Order of two Bloch levels at k = (0, 0, 1) in a body-centred tetragonal lattice with space group I4mm

A particle in the infinite continuum has H = −∇² + V, with

V = C₁ + 0.6 C₂ − C₃
C₁ = cos x cos z + cos y cos z
C₂ = cos x sin z + cos y sin z
C₃ = sin 2z

The coordinates are the phases bᵢ·r of the conventional cell's reciprocal basis, so ∇² = ∂x² + ∂y² + 0.75∂z², with energies in units of ħ²b₁²/2m. Reciprocal vectors G = (h, j, l) have integer entries with h + j + l even, and |G|² = h² + j² + 0.75l².

At Bloch vector k = (0, 0, 1), sector A is even under (x, y, z) → (−x, y, z), and odd under (−y, −x, z). Sector B is even under (x, −y, z), and odd under (−x, y, z). Bound their lowest levels, E_A and E_B, and Δ = E_B − E_A.

Bounds are rounded outwards (lower ones down, upper ones up). Percentages, and bounds on Δ for this V, come from the printed numbers.

Term by term V ≥ −(1×2 + 0.6×2 + 1×1) = −4.2, and subdividing the cell proves V ≥ v = −3.29.

Sector A has symmetrized waves of kinetic energy 1, 4, 4, …, of which seven are needed.

function | kinetic energy t | mean square
f₁ = cos x − cos y | 1 | 1
f₂ = cos x sin 2z − cos y sin 2z | 4 | 1/2
f₃ = cos 2x cos z − cos 2y cos z | 4.75 | 1/2
f₄ = cos 2x sin z − cos 2y sin z | 4.75 | 1/2
f₅ = cos 2x cos 3z − cos 2y cos 3z | 10.75 | 1/2
f₆ = cos 2x sin 3z − cos 2y sin 3z | 10.75 | 1/2
f₇ = cos x cos 4z − cos y cos 4z | 13 | 1/2

C₁f₁ = (1/2) f₃
C₂f₁ = (1/2) f₄
C₃f₁ = f₂
Vf₁ = −f₂ + 0.5 f₃ + 0.3 f₄
C₁f₂ = (1/4) f₄ + (1/4) f₆
C₂f₂ = (1/4) f₃ − (1/4) f₅
C₃f₂ = (1/2) f₁ − (1/2) f₇
Vf₂ = −0.5 f₁ + 0.15 f₃ + 0.25 f₄ − 0.15 f₅ + 0.25 f₆ + 0.5 f₇

So f₁ has energy θ = 1, and squared couplings (after normalization) w₂ = 1²/2 = 0.5, w₃ = 0.5²/2 = 0.125 and w₄ = 0.3²/2 = 0.045. Orthogonal to f₁ and f₂, H ≥ t + v ≥ 4 − 3.29 = 0.71. So E = 0.593 is a lower bound if the Schur complement of H − E on f₁ and f₂ is nonnegative. Each other function lowers that by at most the product of its couplings over t + v − E, which leaves [[a, b], [b, c]], with
a = 0.407 − 0.17/0.867 ≥ 0.2109
c = 1.7035 − 0.0425/0.867 − 0.0425/6.867 − 0.125/9.117 ≥ 1.6345
|b| = |−0.5 − 0.075/0.867| ≤ 0.5866
As a > 0 and ac ≥ b², E_A ≥ 0.593. From above, f₁ + u f₂ has energy (1 − u + 2 u²)/(1 + 0.5 u²), and u = 0.32 gives E_A ≤ 0.842.

Sector B starts at t = 1, 2.75, 2.75, …, of which eleven are needed.

function | t | mean square
g₁ = sin x | 1 | 1/2
g₂ = sin x cos y sin z | 2.75 | 1/8
g₃ = sin x cos y cos z | 2.75 | 1/8
g₄ = sin x sin 2z | 4 | 1/4
g₅ = sin 2x sin z | 4.75 | 1/4
g₆ = sin 2x cos z | 4.75 | 1/4
g₇ = sin x cos y sin 3z | 8.75 | 1/8
g₈ = sin x cos y cos 3z | 8.75 | 1/8
g₉ = sin 2x sin 3z | 10.75 | 1/4
g₁₀ = sin 2x cos 3z | 10.75 | 1/4
g₁₁ = sin x cos 4z | 13 | 1/4

C₁g₁ = g₃ + (1/2) g₆
C₂g₁ = g₂ + (1/2) g₅
C₃g₁ = g₄
Vg₁ = 0.6 g₂ + g₃ − g₄ + 0.3 g₅ + 0.5 g₆
C₁g₄ = (1/2) g₂ + (1/4) g₅ + (1/2) g₇ + (1/4) g₉
C₂g₄ = (1/2) g₃ + (1/4) g₆ − (1/2) g₈ − (1/4) g₁₀
C₃g₄ = (1/2) g₁ − (1/2) g₁₁
Vg₄ = −0.5 g₁ + 0.5 g₂ + 0.3 g₃ + 0.25 g₅ + 0.15 g₆ + 0.5 g₇ − 0.3 g₈ + 0.25 g₉ − 0.15 g₁₀ + 0.5 g₁₁

Here θ = 1, and w₂ = 0.6²/4 = 0.09, w₃ = 1²/4 = 0.25, w₄ = 1²/2 = 0.5, w₅ = 0.3²/2 = 0.045 and w₆ = 0.5²/2 = 0.125. Keeping g₁ and g₄, with E = −0.83 below 2.75 − 3.29:
a = 1.83 − 0.34/0.29 − 0.17/2.29 ≥ 0.583
c = 2.415 − 0.085/0.29 − 0.0425/2.29 − 0.085/6.29 − 0.0425/8.29 − 0.125/10.54 ≥ 2.072
|b| = |−0.5 − 0.15/0.29 − 0.075/2.29| ≤ 1.05
As a > 0 and ac ≥ b², E_B ≥ −0.83. From above, g₁ + u g₄ has energy (1 − u + 2 u²)/(1 + 0.5 u²), and u = 0.32 gives E_B ≤ 0.85.

So far −1.672 ≤ Δ ≤ 0.257, which leaves the order open. Now let P project on a sector's n functions of least kinetic energy, listed above or not. Ritz's upper bound ignores the rest. Schur's lower bound keeps the couplings to them, but lowers V to −3.29 among them. Aronszajn's lowers W = V + 3.29 ≥ 0 to WP(PWP)⁻¹PW, and also bounds the second level, which Temple's inequality needs.

sector | n | Ritz (upper) | Schur | Aronszajn | Temple | (upper − best lower)/splitting | time
A | 1 | 1.00 | 0.08 | 0.18 | no bound | 296% | 5 ms
A | 3 | 0.85 | 0.59 | 0.61 | 0.46 | 87% | 5 ms
A | 8 | 0.7790 | 0.7738 | 0.7740 | 0.7665 | 1.8% | 5 ms
A | 18 | 0.775361 | 0.775337 | 0.775338 | 0.775243 | 0.0083% | 6 ms
A | 41 | 0.7753423 | 0.7753411 | 0.7753411 | 0.7753337 | 0.00043% | 9 ms
B | 1 | 1.00 | −0.79 | −0.66 | no bound | 600% | 5 ms
B | 3 | 0.78 | −0.13 | 0.02 | no bound | 275% | 5 ms
B | 7 | 0.537 | 0.440 | 0.460 | 0.342 | 28% | 5 ms
B | 17 | 0.5029 | 0.4968 | 0.4972 | 0.4774 | 2.1% | 6 ms
B | 42 | 0.49862 | 0.49846 | 0.49846 | 0.49737 | 0.058% | 10 ms
B | 93 | 0.49848609 | 0.49848586 | 0.49848587 | 0.49848271 | 7.9×10⁻⁵% | 20 ms

Hence −0.27685643 ≤ Δ ≤ −0.27685501, and B is lower. Among all the levels at this k (uncertified), E_A is band 4 and E_B is shared by bands 2 and 3.

First-order perturbation theory gives Δ = 0, missing the splitting. Second order gives 1 − 0.5/3 − 0.17/3.75 ≈ 0.788 for A, which is provably too high, by about 4.6% of |Δ|. For B it gives 1 − 0.34/1.75 − 0.5/3 − 0.17/3.75 ≈ 0.594, which is provably too high, by about 34% of |Δ|.

By Hellmann–Feynman, ⟨C⟩ is a level's slope in that term's amplitude. Every term has mean 0 in f₁ and g₁. The means in the converged states are uncertified, and the last column is proved.

term | mean in state A | in state B | Δ without the term
C₁ | −0.09 | −0.43 | [−0.0553, −0.0552]
C₂ | −0.07 | −0.35 | [−0.151, −0.150]
C₃ | 0.32 | 0.40 | [−0.192, −0.191]